Ising model on the hyperkagome lattice, with J₁, J₂, J₂′ and J₂‴

The infinite hyperkagome lattice has sites (1,−1,−1), (2,0,−1), (−1,1,−1), (1,0,0), (0,1,0), (−1,2,0), (−1,−1,1), (0,0,1), (2,2,1), (0,−1,2), (2,1,2), (1,2,2), repeated with periods (4,0,0), (0,4,0) and (0,0,4), with metric R² = x² + y² + z². Each site has a spin σ = ±1, and H = Σ J σᵢσⱼ, counting each pair once, with couplings labelled by symmetry class.

class | R² | example | pairs per site
1 | 2 | (1,0,0) to (0,1,0) | 2
2 | 6 | (2,0,−1) to (0,1,0) | 2
2′ | 6 | (1,0,0) to (−1,−1,1) | 1
2‴ | 6 | (1,0,0) to (2,2,1) | 1

Bound the ground-state energy per site, E₀, for (J₁, J₂, J₂′, J₂‴) = (3, −1, −1, 1), (−6, 1, −2, 5), (5, 1, 1, 2), (4, 1, −2, −1) and (20, 8, 20, −21).

With spatial averages C = ⟨σᵢσⱼ⟩, the energy per site is E = 2J₁C₁ + 2J₂C₂ + J₂′C₂′ + J₂‴C₂‴. An inequality that holds in every state of a small cluster can be averaged over all the cluster's symmetry images. That makes it a linear constraint on these moments in any configuration, periodic or not. Below, a, b, c, … are the values on a cluster's sites, in order, and brackets give the classes of their pairs. Each step adds a constraint that the last optimum violates, and minimizes E again. The steps were picked from a wider search, with the final certificate known.

For (3, −1, −1, 1), E = 6C₁ − 2C₂ − C₂′ + C₂‴. Term by term, E ≥ −10 at the moments (C₁, C₂, C₂′, C₂‴) = (−1, 1, 1, −1).
On the equilateral triangle a (1,0,0), b (0,1,0), c (0,0,1) [all pairs in class 1], ⟨(a+b+c)²⟩ = 3 + 6C₁ ≥ 1, as the sum is odd, so L₁ = 1 + 3C₁ ≥ 0. It was −2 at the last optimum; now linear programming gives E ≥ −6 at (−1/3, 1, 1, −1).
On the equilateral triangle a (−1,2,0), b (0,0,1), c (−2,1,2) [ab, ac in class 2; bc in 2‴], (b+c−a)² ≥ 1 gives L₂ = 1 − 2C₂ + C₂‴ ≥ 0. It was −2; now E ≥ −4 at (−1/3, 1, 1, 1).
On (1,0,0), (0,1,0), (−1,−1,1) [ab in 1; bc in 2; ac in 2′], (a+b−c)² ≥ 1 gives L₃ = 1 + C₁ − C₂ − C₂′ ≥ 0. It was −4/3; now E ≥ −11/3 at (−1/3, 0, 2/3, −1).
On the rectangle a (0,1,0), b (0,0,1), c (−2,1,2), d (−2,2,1) [ab, cd in 1; da in 2′; bc in 2‴], one of a ≠ b, b ≠ c, c ≠ d, d = a must fail. Their failure rates obey 2(1 + C₁)/2 + (1 + C₂‴)/2 + (1 − C₂′)/2 ≥ 1, or L₄ = 2 + 2C₁ − C₂′ + C₂‴ ≥ 0. It was −1/3; now E ≥ −32/9 at (−1/3, 1/9, 5/9, −7/9).
The certificate is E + 32/9 = (14/9)L₁ + (2/3)L₂ + (2/3)L₃ + (1/3)L₄, in which no term is negative. From above, a search of periodic cells suggests σ = −1 only where 3y + 2z ≡ 0, 1, 3, 7, 8, 11 mod 12 (36-site cell). Per cell 48 of 72, 32 of 72, 8 of 36 and 32 of 36 pairs are antiparallel, which matches the optimum, so E₀ = −32/9.
Relative to the ordering energy (a uniformly random configuration’s energy minus this one’s), 32/9, the gap went 181%, 69%, 13%, 3.1%, 0, and dropping one constraint reopens it to 88% (L₁), 31% (L₂), 13% (L₃) or 3.1% (L₄). For general couplings the multipliers are (6J₁ − 2J₂ + 4J₂′ − 2J₂‴)/9 on L₁, (J₂′ + J₂‴ − 2J₂)/3 on L₂, (−2J₂ − 2J₂′ − 2J₂‴)/3 on L₃ and (2J₂ − J₂′ + 2J₂‴)/3 on L₄. Varying J₂ alone, the proof holds for −3/2 ≤ J₂ ≤ 0. Below −3/2 the structure is beaten by σ = +1 only where 2x + y ≡ 2, 3 mod 4 (12-site cell), with moments (−1/3, 1, −1/3, 1). Above 0 it is beaten by σ = −1 only where 2x + z ≡ 2, 3 mod 4 (12-site cell), with moments (−1/3, −1/3, 1, −1/3).

For (−6, 1, −2, 5), E = −12C₁ + 2C₂ − 2C₂′ + 5C₂‴. With L₁ to L₄, E ≥ −21 at (1, −1, 1, −1).
On (2,0,−1), (1,0,0), (0,1,0) [ab, bc in 1; ac in 2], (a−b+c)² ≥ 1 gives L₅ = 1 − 2C₁ + C₂ ≥ 0. It was −2; now E ≥ −13 at (1/2, 0, 1, −1).
On the sites of L₃, (b+c−a)² ≥ 1 gives L₆ = 1 − C₁ + C₂ − C₂′ ≥ 0. It was −1/2; now E ≥ −12 at (1/2, 0, 1/2, −1).
On the sites of L₄, one of a = b, b ≠ c, c = d, d = a must fail. Their failure rates obey 2(1 − C₁)/2 + (1 + C₂‴)/2 + (1 − C₂′)/2 ≥ 1, or L₇ = 2 − 2C₁ − C₂′ + C₂‴ ≥ 0. It was −1/2; now E ≥ −11 at (1/2, 0, 0, −1).
On a (−1,2,0), b (0,1,0), c (1,0,0), d (2,2,1), e (3,2,0), f (1,3,−1) [ab, bc, de in 1; cd, ef, fa in 2‴], one of a = b, b = c, c ≠ d, d = e, e ≠ f, f ≠ a must fail. Their failure rates obey 3(1 − C₁)/2 + 3(1 + C₂‴)/2 ≥ 1, or L₈ = 4 − 3C₁ + 3C₂‴ ≥ 0. It was −1/2; now E ≥ −95/9 at (5/9, 1/9, 1/9, −7/9).
The certificate is E + 95/9 = (1/3)L₂ + (8/3)L₅ + 2L₇ + (8/9)L₈. Take σ = −1 only at (2,2,−3), (2,1,−2), (1,2,−2), (2,0,−1), (3,1,−1), (1,3,−1), (1,0,0), (0,1,0), (0,0,1), (3,1,3), (0,1,4), (3,2,4), (0,0,5), (2,2,5), (3,3,5), (1,2,6), (0,3,6), (1,3,7), with periods (4,0,0), (0,4,0), (0,0,12) (36-site cell). Per cell 16 of 72, 32 of 72, 16 of 36 and 32 of 36 pairs are antiparallel, which matches the optimum, so E₀ = −95/9.
Relative to the ordering energy, 95/9, the gap went 99%, 23%, 14%, 4.2%, 0, and dropping one constraint reopens it to 4.2% (L₂), 29% (L₅), 8.4% (L₇) or 4.2% (L₈). The simpler choice of σ = −1 only at (1,0,0), (0,0,1), (1,2,2), (0,3,2), (2,0,3), (1,3,3), with periods (4,0,0), (0,4,0), (0,0,4) (12-site cell) has moments (1/3, 0, −1/3, −1), so the certificate's nonzero terms are L₅ = 1/3 and L₇ = 2/3, and it lies (8/3)·(1/3) + 2·(2/3) = 20/9 above the lower bound.

For (5, 1, 1, 2), E = 10C₁ + 2C₂ + C₂′ + 2C₂‴. With L₁ to L₈, E ≥ −25/3 at (−1/3, −1, −1, −1).
On the sites of L₂, (a+b+c)² ≥ 1 gives L₉ = 1 + 2C₂ + C₂‴ ≥ 0. It was −2; now E ≥ −19/3 at (−1/3, 0, −1, −1).
On (1,−1,−1), (1,0,0), (0,1,0) [ab, bc in 1; ac in 2′], (a+b+c)² ≥ 1 gives L₁₀ = 1 + 2C₁ + C₂′ ≥ 0. It was −2/3; now E ≥ −17/3 at (−1/3, 0, −1/3, −1).
The certificate is E + 17/3 = (8/3)L₁ + L₉ + L₁₀ + (1 + C₂‴). Take σ = −1 only at (1,−2,−2), (0,−1,−2), (2,1,−2), (0,3,−2), (2,5,−2), (2,0,−1), (1,3,−1), (3,−2,0), (0,1,0), (2,−2,1), (0,0,1), (2,2,1), (3,3,1), (0,4,1), (1,−2,2), (2,0,3), (3,1,3), (1,3,3), (3,5,3), (3,−2,4), (1,0,4), (0,1,4), (1,4,4), (3,3,5), with periods (4,0,0), (0,8,0), (0,0,8) (48-site cell). Per cell 64 of 96, 48 of 96, 32 of 48 and 48 of 48 pairs are antiparallel, which matches the optimum, so E₀ = −17/3.
Relative to the ordering energy, 17/3, the gap went 47%, 12%, 0, and dropping one constraint reopens it to 59% (L₁), 35% (L₉) or 12% (L₁₀). As C₂′ = −1/3 − (2/3)L₁ + L₁₀, any configuration within ε of E₀ has −1/3 − (1/4)ε ≤ C₂′ ≤ −1/3 + ε.

For (4, 1, −2, −1), E = 8C₁ + 2C₂ − 2C₂′ − C₂‴. With L₁ to L₁₀, E ≥ −19/3 at (−1/3, −1, 1/3, 1).
On the sites of L₅, (a+b+c)² ≥ 1 gives L₁₁ = 1 + 2C₁ + C₂ ≥ 0. It was −2/3, but (−1/3, −1/3, 1, 1) still reaches −19/3.
On a (−1,2,0), b (−2,0,−1), c (−1,−1,1), d (1,0,0), e (2,2,1), f (0,3,2) [ef in 2; ab, cd, fa in 2′; bc, de in 2‴], one of a = b, b = c, c = d, d = e, e ≠ f, f = a must fail. Their failure rates obey 3(1 − C₂′)/2 + 2(1 − C₂‴)/2 + (1 + C₂)/2 ≥ 1, or L₁₂ = 4 + C₂ − 3C₂′ − 2C₂‴ ≥ 0. It was −4/3; now E ≥ −17/3 at (−1/3, −1/3, 1, 1/3).
The certificate is E + 17/3 = (5/3)L₁ + (3/2)L₁₁ + (1/2)L₁₂ + (1/2)(1 − C₂′). Take σ = −1 only at (3,1,−1), (3,−2,0), (0,1,0), (0,0,1), (2,2,1), (3,3,1), (1,−2,2), (0,−1,2), (2,1,2), (2,0,3), (1,3,3), (1,0,4), with periods (4,0,0), (0,4,4), (0,4,−4) (24-site cell). Per cell 32 of 48, 32 of 48, 0 of 24 and 8 of 24 pairs are antiparallel, which matches the optimum, so E₀ = −17/3.
Relative to the ordering energy, 17/3, the gap went 12%, 12%, 0, and dropping one constraint reopens it to 7.5% (L₁), 12% (L₁₁) or 12% (L₁₂). For general couplings the multipliers are (2J₁ − 4J₂ − J₂‴)/3 on L₁, (4J₂ + J₂‴)/2 on L₁₁, −J₂‴/2 on L₁₂ and (3J₂‴ − 2J₂′)/2 on (1 − C₂′). Varying J₂′ alone, the proof holds for J₂′ ≤ −3/2.

For (20, 8, 20, −21), E = 40C₁ + 16C₂ + 20C₂′ − 21C₂‴. With L₁ to L₁₂, E ≥ −57 at (0, −1, −1, 1).
On the sites of L₃, (a+b+c)² ≥ 1 gives L₁₃ = 1 + C₁ + C₂ + C₂′ ≥ 0. It was −1; now E ≥ −139/3 at (−1/3, −1/3, −1/3, 1).
On (1,0,0), (2,−2,1), (0,0,1) [ac in 1; ab in 2‴; bc in a further class 3, with R² = 8], (a−b+c)² ≥ 1 gives 1 + C₁ − C₂‴ − C₃ ≥ 0. On a (−1,1,−1), b (1,0,0), c (0,1,0), d (−1,−1,1), e (0,0,1) [ac, bc, be, ce, de in 1; ab, cd in 2; ae, bd in 2′; ad in 3], ⟨(a+b+c+d+e)²⟩ = 5 + 10C₁ + 4C₂ + 4C₂′ + 2C₃ ≥ 1, so 2 + 5C₁ + 2C₂ + 2C₂′ + C₃ ≥ 0. Adding these two cancels C₃ and leaves L₁₄ = 3 + 6C₁ + 2C₂ + 2C₂′ − C₂‴ ≥ 0. It was −4/3; now E ≥ −41 at (0, 0, −1, 1).
On the regular hexagon a (0,1,0), b (1,2,2), c (3,1,3), d (4,−1,2), e (3,−2,0), f (1,−1,−1) [bc, de, fa in 2′; ab, cd, ef in 2‴], one of a = b, b ≠ c, c = d, d ≠ e, e = f, f ≠ a must fail. Their failure rates obey 3(1 − C₂‴)/2 + 3(1 + C₂′)/2 ≥ 1, or L₁₅ = 4 + 3C₂′ − 3C₂‴ ≥ 0. It was −2; now E ≥ −115/3 at (0, −2/3, −1/3, 1).
On a (1,−1,−1), b (2,0,−1), c (3,−2,0), d (1,0,0), e (0,1,0), f (2,−2,1), g (3,−1,1), k (0,0,1), l (4,0,1), m (2,2,1), o (4,−1,2), p (2,1,2), r (1,2,2), s (2,0,3), t (3,1,3), add these lines, whose means follow the arrows:
  2(ab + ad + cf + cg + de + ek + go + lo + mr + pr + pt + st) + bd + dk + fg + gl + mp + ps → 30C₁
  2(ak + be + cl + fo + mt + rs) → 12C₂
  6(ae + co + rt) → 18C₂′
  −3(bg + df + dm + gs + kp + lp) − 4(ac + er + ot) → −30C₂‴
Over 2¹⁵ states the least sum is −42, so L₁₆ = 7 + 5C₁ + 2C₂ + 3C₂′ − 5C₂‴ ≥ 0. It was −1/3; now E ≥ −1451/39 at (−1/39, −7/13, −17/39, 35/39).
The certificate is E + 1451/39 = (30/13)L₁₃ + (45/13)L₁₄ + (8/39)L₁₅ + (44/13)L₁₆. Take σ = −1 only at (1,0,0), (3,2,0), (2,2,1), (3,3,1), (2,0,3), (1,3,3), with periods (4,0,0), (0,4,0), (0,0,4) (12-site cell). Per cell 12 of 24, 24 of 24, 6 of 12 and 0 of 12 pairs are antiparallel, and the moments are (0, −1, 0, 1), so −1451/39 ≤ E₀ ≤ −37. The gap, (8/39)·1 = 8/39, comes from L₁₅ = 1. The search did not close it.
Relative to the ordering energy, 37, the gap went 54%, 25%, 11%, 3.6%, 0.55%, and dropping one constraint widens it to 2.0% (L₁₃), 10% (L₁₄), 1.1% (L₁₅) or 3.6% (L₁₆).

The searches whose results were kept took 0.8 s.